Choosing moments to bound the energy of a seven-site cluster with 14 bonds in the attractive Hubbard model

The seven sites have one orbital each, and the 14 bonds are 1–2–…–7, 1–4, 1–7, 2–4, 2–7, 3–7, 4–6, 4–7 and 5–7. The Hamiltonian is H = −t Σ hᵢⱼ + U Σ nᵢ↑nᵢ↓, where hᵢⱼ = Σσ (c†ᵢσ cⱼσ + h.c.) hops along a bond. Here t = −1 and U = −6, so energies are in units of |t|.

E₀ is the lowest energy of this finite lattice model with five electrons. Which of nine families of constraints raise a lower bound on it most?

Bounds are rounded outwards (lower ones down, upper ones up), and in the table of candidates, shares between 1.5% and 2% are rounded down. Unless stated otherwise, gaps and percentages come from the printed numbers.

The one-electron levels are −2.145, −1.305, −1 (twice), 0, 1.168 and 4.282, so five free electrons leave an open shell, with one in the two orbitals at −1, at a total of −7.90. With the interaction, the best determinant found gives E₀ ≤ −16.4516, and a Lanczos vector of spin 1/2 over 735 determinants gives E₀ ≤ −16.9511. Their difference, 0.4995, serves as the correlation energy.

A ground state chosen with total Sᶻ = ½ makes the matrix ⟨A†B⟩ positive semidefinite for A, B in any list of operators, and has ⟨A†(Σnᵢ − 5)⟩ = ⟨A†(Sᶻ − ½)⟩ = 0, so the least ⟨H⟩ under these conditions is a lower bound. The first list has 1, cᵢσ, nᵢ, nᵢ↑nᵢ↓, cᵢ↑cᵢ↓, the spins Sᵢ and their adjoints. Operators that lead to an impossible sector are set to annihilate the state. Averaging over the eight permutations of the sites that preserve H leaves 120 unknown moments, and the bound is −19.8996, which up to rounding is the free value plus U for two pairs. No state has the optimal moments found. They make site 2 empty, single and double with probabilities p₀ = 0.350, p₁ = 0.000 and p₂ = 0.650, for which Cauchy–Schwarz limits √(⟨h₁₂⟩² + ⟨h₂₃⟩² + ⟨h₂₄⟩² + ⟨h₂₇⟩²) to √(8p₁)(√p₀ + √p₂) = 0.00, yet they have √(1.047² + 1.047² + 0.654² + 0.654²) = 1.75.

At site 1 the equations of motion are
  [c₁↑, H] = c₂↑ + c₄↑ + c₇↑ − 6n₁↓c₁↑,
  [n₁↓c₁↑, H] = −6n₁↓c₁↑ + (n₁↓c₂↑ − S⁻₁c₂↓ + c†₂↓c₁↑c₁↓) + (n₁↓c₄↑ − S⁻₁c₄↓ + c†₄↓c₁↑c₁↓) + (n₁↓c₇↑ − S⁻₁c₇↓ + c†₇↓c₁↑c₁↓).
They suggest some of these nine candidates, each taken together with adjoints, spin-rotated images and i ↔ j:
- Hubbard operators: nᵢ↓cᵢ↑ on the 7 sites
- bond hops: c†ᵢσ cⱼσ′ on the 14 bonds
- spin-dressed electrons: Sᶻᵢcⱼ↑ + S⁻ᵢcⱼ↓ on the 14 bonds
- charge-dressed electrons: nᵢcⱼ↑ on the 14 bonds
- pair-dressed holes: c†ⱼ↓cᵢ↑cᵢ↓ on the 14 bonds
- exchange operators: Sᵢ·Sⱼ on the 14 bonds
- spin twists: Sᵢ×Sⱼ on the 14 bonds
- distant hops: c†ᵢσ cₖσ′ on the 7 pairs i, k two bonds apart
- three-site density matrices: ρ ⪰ 0 on the 26 connected triples

Each round tries every candidate left. The table gives the share of the remaining gap that it closes, and the best is kept. A row ends when its family is kept. We stop after six rounds. Figures for sets whose bounds aren't printed use unrounded values.

candidate | round 1 | round 2 | round 3 | round 4 | round 5 | round 6
Hubbard operators | 62% | 39% | 40%
bond hops | 68%
spin-dressed electrons | 20% | 15% | 22% | 10% | 11% | 13%
charge-dressed electrons | 1% | 37% | 34% | 43% | 42%
pair-dressed holes | 0% | 7% | 6% | 29% | 34% | 52%
exchange operators | 0% | 1% | 0% | 1% | 3% | 2%
spin twists | 0% | 1.5% | 0.1% | 1% | 8% | 8%
distant hops | 16% | 41%
three-site density matrices | 55% | 39% | 31% | 48%

round | added | moments | largest block | seconds for the kept set | E₀ ≥ | gap/correlation energy
1 | bond hops | 414 | 31 | 0.3 | −17.9003 | 190%
2 | distant hops | 540 | 41 | 0.5 | −17.5114 | 112%
3 | Hubbard operators | 558 | 41 | 0.4 | −17.2864 | 67%
4 | three-site density matrices | 1431 | 41 | 3.4 | −17.1245 | 35%
5 | charge-dressed electrons | 1503 | 41 | 4.5 | −17.0525 | 20%
6 | pair-dressed holes | 1681 | 41 | 5.8 | −16.9994 | 9.7%

The charge-dressed electrons work together with the bond hops: they raise the bound by 0.035 in round 1, but by 0.350 in round 2. Once the bond hops are in, the gain from Hubbard operators falls from 1.829 to 0.375. Leaving one family out of the final set multiplies its gap by 1.28 (bond hops), 1.17 (distant hops), 4.4 (Hubbard operators), 2.0 (three-site density matrices), 2.4 (charge-dressed electrons) and 2.1 (pair-dressed holes).

Here are some uncertified moments of the optima found, beside the symmetry-averaged trial state's. Some spin correlations are left out.

moment | round 1 | round 2 | round 6 | trial state
⟨n₁⟩ | 0.556 | 0.442 | 0.364 | 0.336
⟨n₂⟩ | 0.804 | 0.770 | 0.765 | 0.813
⟨n₄⟩ | 1.024 | 1.185 | 1.478 | 1.623
⟨n₅⟩ | 0.518 | 0.489 | 0.275 | 0.134
⟨n₁↑n₁↓⟩ | 0.178 | 0.143 | 0.083 | 0.060
⟨n₂↑n₂↓⟩ | 0.316 | 0.280 | 0.226 | 0.208
⟨n₄↑n₄↓⟩ | 0.425 | 0.486 | 0.621 | 0.698
⟨n₅↑n₅↓⟩ | 0.186 | 0.169 | 0.082 | 0.031
⟨h₁₂⟩ | −0.479 | −0.407 | −0.367 | −0.365
⟨h₁₄⟩ | −0.551 | −0.472 | −0.463 | −0.456
⟨h₂₄⟩ | −0.448 | −0.477 | −0.557 | −0.671
⟨h₄₅⟩ | −0.535 | −0.507 | −0.477 | −0.456
⟨h₄₇⟩ | −0.129 | −0.342 | −0.578 | −0.640
⟨S₁·S₂⟩ | – | – | 0.005 | 0.011
⟨S₁·S₄⟩ | – | – | −0.010 | −0.011
⟨S₂·S₄⟩ | – | – | −0.017 | −0.022
⟨S₄·S₅⟩ | – | – | −0.015 | −0.015

The mean occupations per one-electron orbital, each rounded on its own, are:

level | round 1 | round 2 | round 6 | trial state
−2.145 | 1.731 | 1.589 | 1.575 | 1.578
−1.305 | 1.144 | 1.074 | 1.055 | 1.126
−1.000 | 0.855 | 0.981 | 1.025 | 1.008
0.000 | 0.217 | 0.171 | 0.105 | 0.071
1.168 | 0.149 | 0.117 | 0.102 | 0.084
4.282 | 0.049 | 0.087 | 0.113 | 0.124

With the multipliers checked in interval arithmetic, the families kept give −16.9994 ≤ E₀ ≤ −16.9511. For other values of U, here is the bracket with the first list and Hubbard operators, and the share of it that one more family closes.

U | −8 | −2 | 1 | 2 | 4 | 8 | 16
E₀ ≤ | −20.598 | −10.321 | −7.131 | −6.705 | −6.219 | −5.785 | −5.503
E₀ ≥ | −21.813 | −10.903 | −7.439 | −7.264 | −7.055 | −6.893 | −6.792
bond hops | 44% | 68% | 61% | 49% | 39% | 34% | 30%
spin-dressed electrons | 29% | 47% | 76% | 71% | 71% | 71% | 70%
charge-dressed electrons | 52% | 57% | 30% | 27% | 28% | 32% | 37%
pair-dressed holes | 29% | 44% | 25% | 20% | 13% | 8% | 4%
exchange operators | 0% | 0% | 0% | 0% | 0% | 0% | 0%
spin twists | 0% | 0% | 0% | 0% | 0% | 0% | 0%
distant hops | 0% | 3% | 0% | <0.1% | 0.1% | 1% | 1%
three-site density matrices | 67% | 70% | 50% | 46% | 47% | 47% | 43%